Weighted clusters for the spin-1/2 XXZ model on a six-coordinated hexagonal net, J = (1, 1), Δ = 0.5

Spins 1/2 sit on an infinite six-coordinated hexagonal net. Its 3D cell has six sites (A1 to A6), and A2(0,−1,0) is A2 shifted by (0,−1,0) cells. Each cell's 18 bonds form two symmetry classes:
class 1, J₁ = 1: A1–A2, A1–A2(0,−1,0), A1–A5(1,0,1), A1–A5(0,−1,1), A2–A6, A2–A6(−1,0,0), A3–A4, A3–A4(0,1,0), A3–A6(−1,0,0), A3–A6(0,1,0), A4–A5, A4–A5(1,0,0) (making a connected net)
class 2, J₂ = 1: A1–A4(0,0,1), A1–A6, A2–A3, A2–A5(0,0,1), A3–A5, A4–A6 (making chains)
H = Σ J (SˣᵢSˣⱼ + SʸᵢSʸⱼ + Δ SᶻᵢSᶻⱼ) counts each bond once, with Δ = 0.5 and ħ = 1. Bound the ground-state energy per site, e.

Bounds are rounded outwards (lower ones down, upper ones up), and a tiny safety margin can shift even round values. Gaps and percentages come from the printed numbers.

Let t₁, t₂ be the means of ⟨SˣSˣ + SʸSʸ⟩ over each class and z₁, z₂ those of ⟨SᶻSᶻ⟩ over each class. Then e = 2t₁ + t₂ + z₁ + 0.5 z₂. One bond splits by its total Sᶻ, with levels −0.625, 0.375, 0.125. Term by term, e ≥ −3 × 0.625 = −1.8750.

Any state bounds e from above. These repeat a unit along the given cell vectors, perhaps with commuting or disjoint gates on top, so that interval arithmetic can evaluate them on the infinite lattice.
optimized unit | repeated by | e ≤
six unentangled spins | (1,0,0) (0,1,0) (0,0,1) | −0.375 + 10⁻⁶
six spins with 18 commuting gates exp(−iθSᶻSᶻ), one a bond, in local axes | (1,0,0) (0,1,0) (0,0,1) | −0.4428
one 16-site and one 2-site cluster | (1,1,−1) (1,0,1) (0,1,1) | −0.4237
one 16-site and one 8-site cluster joined by three 4-site and four 3-site gates | (2,0,0) (1,2,0) (0,0,1) | −0.4480

For Anderson's cluster bound, spread one cell's total couplings, 12 for t₁, 6 for t₂, 6 for z₁ and 3 for z₂, over the matching terms in a cluster, to make an operator W. Averaged over its symmetry copies, ⟨W⟩ = 6e in the ground state, so e ≥ λ/6 for its lowest eigenvalue λ. The weights can be tuned, and other terms added with weights that cancel over equivalent places, since neither changes that average. These are six of 50 clusters tried with tuned weights, each the best trade-off of bound and simplicity in its size range, except V, picked as a weaker contrast:
I, A1 with four of its six neighbours: A1, A6, A4(0,0,1), A2, A5(1,0,1)
II, A1 with its six neighbours: A1, A6, A4(0,0,1), A2, A5(1,0,1), A2(0,−1,0), A5(0,−1,1)
III, A1 with its six neighbours and two further sites: A1, A6, A4(0,0,1), A2, A5(1,0,1), A2(0,−1,0), A5(0,−1,1), A4, A6(0,0,1)
IV, a class-1 bond with its nine neighbours and one further site: A1, A2, A6, A5(0,0,1), A4(0,0,1), A5(1,0,1), A1(0,1,0), A2(0,−1,0), A5(0,−1,1), A3, A6(−1,0,0), A3(0,−1,0)
V, a square with eight of its twelve neighbours: A1, A2, A5(0,0,1), A4(0,0,1), A6, A3(0,0,1), A1(0,1,0), A5(1,0,1), A1(−1,0,0), A5(0,−1,1), A6(−1,0,0), A3(0,−1,1)
VI, a square with ten of its twelve neighbours: A1, A2, A5(0,0,1), A4(0,0,1), A6, A3(0,0,1), A1(0,1,0), A5(1,0,1), A1(−1,0,0), A5(0,−1,1), A6(−1,0,0), A3(0,−1,1), A3, A6(0,0,1)

The table has certified lower bounds on e, with the number of free weights in brackets. The gap is from a row's best bound to the best trial state's energy, relative to that energy's magnitude, 0.4480.
cluster | sites | bonds by class | equal weights | tuned weights | added pair terms | added four-site terms | gap | seconds
I | 5 | 4+2 | −0.6251 | −0.6251 (2) | none free | none free | 40% | <0.1
II | 7 | 6+3 | −0.6251 | −0.5482 (6) | none free | none free | 22% | 0.1
III | 9 | 6+5 | −0.7572 | −0.5482 (8) | −0.5482 (14) | not run | 22% | 0.3
IV | 12 | 12+6 | −0.6959 | −0.5396 (32) | −0.5373 (88) | not run | 20% | 8
V | 12 | 12+6 | −0.7213 | −0.5719 (14) | −0.5653 (34) | not run | 26% | 3
VI | 14 | 14+8 | −0.6727 | −0.5410 (18) | −0.5394 (50) | not run | 20% | 15
On IV, tuned weights close 63% of the gap from −0.6959 and added pair terms 0.93%. The 9 sites of III beat the 12 of V by 0.0171.

Number the sites of II from 1 to 7. Each row's terms share its weight evenly.
for | terms | equal weight | mean in a ground state of that W | tuned weight
t₁ | 1–4, 1–5 | 4 | −0.083 | 4.61
t₁ | 1–6, 1–7 | 4 | −0.083 | 4.61
t₁ | 2–4, 3–5 | 4 | −0.333 | 2.78
t₂ | 1–2, 1–3 | 4 | −0.083 | 4.61
t₂ | 6–7 | 2 | −0.333 | 1.39
z₁ | 1–4, 1–5 | 2 | −0.042 | 2.62
z₁ | 1–6, 1–7 | 2 | −0.042 | 2.62
z₁ | 2–4, 3–5 | 2 | −0.167 | 0.76
z₂ | 1–2, 1–3 | 2 | −0.042 | 2.62
z₂ | 6–7 | 1 | −0.167 | 0.38
Equal weights let t₁ be −0.333 on 2–4 but −0.083 on the equivalent 1–6. Tuning gives these two terms the weights 1.4 and 2.3, and both means become −0.150 in a mixture of the tuned W's lowest states. For total Sᶻ = 1/2, 3/2, 5/2, 7/2, W's lowest levels are −3.2900, −3.2900, −3.1873, 2.2500. With these rounded weights, interval Cholesky factorization proves W ≥ −3.2901, so e ≥ −0.5484. The table's −0.5482 comes from a separate certificate, with the weights tuned to seven decimals.

The best lower bound is the table's entry for IV with added pair terms, whose certificate isn't printed. So −0.5373 ≤ e ≤ −0.4480, which is 0.0730 to 0.1623 below the unentangled state's −0.375.
uncertified mean | optimum of cluster IV | best trial state | difference × coefficient in e
t₁ | −0.1365 | −0.1278 | 0.0174
t₂ | −0.1675 | −0.1310 | 0.0365
z₁ | −0.0597 | −0.0395 | 0.0202
z₂ | −0.0742 | −0.0439 | 0.0152
The last column adds up to 0.0893, which is cluster IV's gap.

Retuning cluster IV, without added terms, at other values of Δ gives these bounds, beside its uncertified means:
Δ | e ≥ | t₁ | t₂ | z₁ | z₂
−0.1 | −0.4321 | −0.14 | −0.17 | −0.05 | −0.06
0.1 | −0.4656 | −0.14 | −0.17 | −0.05 | −0.07
0.3 | −0.5015 | −0.14 | −0.16 | −0.06 | −0.07
0.7 | −0.5794 | −0.15 | −0.15 | −0.07 | −0.07
0.9 | −0.6208 | −0.14 | −0.15 | −0.07 | −0.07
1.3 | −0.7076 | −0.14 | −0.14 | −0.07 | −0.07
Used as a trial state at another Δ, the original ground state has energy e + (2z₁ + z₂)(Δ − 0.5), which can't be below that row's bound. Since e ≤ −0.4480, Δ = 1.3 gives 2z₁ + z₂ ≥ (−0.7076 + 0.4480)/0.8 ≥ −0.325 and Δ = −0.1 gives 2z₁ + z₂ ≤ (−0.4321 + 0.4480)/(−0.6) ≤ −0.026.